Intermediate Hamiltonians for a Gaussian shell

In the continuum in three dimensions, H = −∇² + V(r) (ħ = 1, mass ½), with V(r) = −40e^(−(r − 2)²). Bound the lowest level E with ℓ = 0 and with ℓ = 1, by splitting off a solvable Coulomb Hamiltonian H₀ and projecting the rest on N functions. Errors, in brackets, are relative to the binding energy.

Bounds are rounded outwards (lower ones down, upper ones up), and the Sturmians' κ and Z in the safe direction. Errors come from the printed numbers.

Write H = H₀ + W with W > 0. By Cauchy–Schwarz, W ≥ Σ|i⟩(B⁻¹)ᵢⱼ⟨j| for any N functions, where Bᵢⱼ = ⟨i|1/W|j⟩. Bazley takes H₀'s lowest eigenstates, so the levels are bounded below by those of an N×N matrix, but capped at the first level of H₀ that is left out. Ritz's upper bound uses ⟨i|W|j⟩ in place of B⁻¹. Integrals and eigenvalues are enclosed in interval arithmetic, and errors are measured from the middle of a validated node count's interval. The tables give that matrix's lowest eigenvalue, the cap, and the resulting bounds.

For ℓ = 0, −34.06 < E < −34.05, and the next level is between −22.98 and −22.97. The base potential −90/r leaves W = 90/r − 40e^(−(r − 2)²). H₀'s levels begin −2025, −506.25 and −225, and its first two reduced radial functions are r e^(−45r) and (1 − 45r/2)r e^(−45r/2). In the first, ⟨1/W⟩ ≈ 0.000370538, whose inverse 2698.78 replaces ⟨W⟩ ≈ 4049.16. For N = 2, with normalized functions, B ≈ [[0.0003705380, −0.0001381575], [−0.0001381575, 0.001485226]] and B⁻¹ ≈ [[2795.74, 260.064], [260.064, 697.490]].
N | matrix's lowest | cap | lower | Ritz | lower, next level
1 | 673.8 | −506.25 | −507 (1390%) | 2025 (6050%) | −507 (2110%)
2 | 91.6 | −225 | −225 (561%) | 126 (470%) | −225 (879%)
3 | 23.01 | −2025/16 | −126.6 (272%) | 29.1 (185%) | −127 (453%)
4 | 4.98 | −81 | −81.0 (138%) | 7.2 (121%) | −81.0 (253%)
6 | −25.53 | −2025/49 | −41.4 (22%) | −16.7 (51%) | −41.4 (80%)
The cap sets the lower bound on E at N = 1, 2, 3, 4 and 6.

Bound Coulomb states are not complete, but the Sturmians Sₙ, which are r e^(−κr) times Laguerre polynomials orthonormal in the weight 1/r, are. With a base −Z/r, they make H₀ + κ² diagonal, with entries 2κ(n + 1) − Z for n = 0, 1, …. Projecting W on Sₙ/r then proves E ≥ −κ² if that diagonal plus B⁻¹ is positive, and no omitted entry is negative. Any Z ≥ 85 keeps W positive, and Z is taken about as large as the omitted entries allow. The Ritz column uses its own κ, at which −κ² is its result. For N = 1, κ = 22.5 and Z = 90 give the entries −45 and 0, and B⁻¹ ≈ 89.9572 lifts the first to 45. For N = 2, κ = 15 and Z = 90 give the entries −60, −30 and 0. Then B ≈ [[0.01112023, −9.186002×10⁻⁶], [−9.186002×10⁻⁶, 0.01113800]], and the sum [[29.9263, 0.0741662], [0.0741662, 59.7828]] has determinant 1800.
N | κ | Z | lower | Sturmian Ritz | time
1 | 22.5 | 90 | −507 (1390%) | −4.6 (86%) | 70 ms
2 | 15 | 90 | −225 (561%) | −9.3 (73%) | 0.2 s
3 | 11.25 | 90 | −126.6 (272%) | −14.5 (57%) | 0.3 s
4 | 9 | 90 | −81.0 (138%) | −19.8 (42%) | 0.4 s
6 | 6.43 | 90 | −41.4 (22%) | −29.1 (15%) | 1 s
From below, these Sturmians don't beat the best result with six bound states.

For ℓ = 1, −33.517 < E < −33.516, and the next level is between −22.34 and −22.33. With the base −90/r, H₀'s levels begin −506.25, −225 and −2025/16, and its first two reduced radial functions are r²e^(−45r/2) and (1 − 15r/2)r²e^(−15r). In the first, ⟨1/W⟩ ≈ 0.001237063, whose inverse 808.366 replaces ⟨W⟩ ≈ 1011.35. For N = 2, with normalized functions, B ≈ [[0.001237063, −0.0004401852], [−0.0004401852, 0.003117002]] and B⁻¹ ≈ [[851.136, 120.198], [120.198, 337.796]].
N | matrix's lowest | cap | lower | Ritz | lower, next level
1 | 302.1 | −225 | −225 (571%) | 506 (1610%) | −225 (907%)
2 | 61.77 | −2025/16 | −126.6 (278%) | 78 (333%) | −127 (469%)
3 | 17.05 | −81 | −81.0 (142%) | 21.7 (165%) | −81.0 (263%)
4 | −2.31 | −56.25 | −56.3 (68%) | 1.7 (105%) | −56.3 (152%)
6 | −35.05 | −2025/64 | −35.1 (4.7%) | −29.3 (13%) | −31.7 (42%)
The cap sets the lower bound on E at N = 1, 2, 3 and 4.

With Sturmians, the entries are 2κ(n + 2) − Z. For N = 1, κ = 15 and Z = 90 give the entries −30 and 0, and B⁻¹ ≈ 89.8084 lifts the first to 60. For N = 2, κ = 11.25 and Z = 90 give the entries −45, −22.5 and 0. Then B ≈ [[0.01115072, −0.00003764633], [−0.00003764633, 0.01121402]], and the sum [[44.6813, 0.301067], [0.301067, 66.6751]] has determinant 3000.
N | κ | Z | lower | Sturmian Ritz | time
1 | 15 | 90 | −225 (571%) | −7.1 (79%) | 80 ms
2 | 11.25 | 90 | −126.6 (278%) | −12.8 (62%) | 0.2 s
3 | 9 | 90 | −81.0 (142%) | −18.5 (45%) | 0.3 s
4 | 7.5 | 90 | −56.3 (68%) | −23.8 (29%) | 0.5 s
6 | 5.837 | 93.3 | −34.08 (1.7%) | −31.5 (6.0%) | 1 s
From below, six Sturmians beat the best result with six bound states.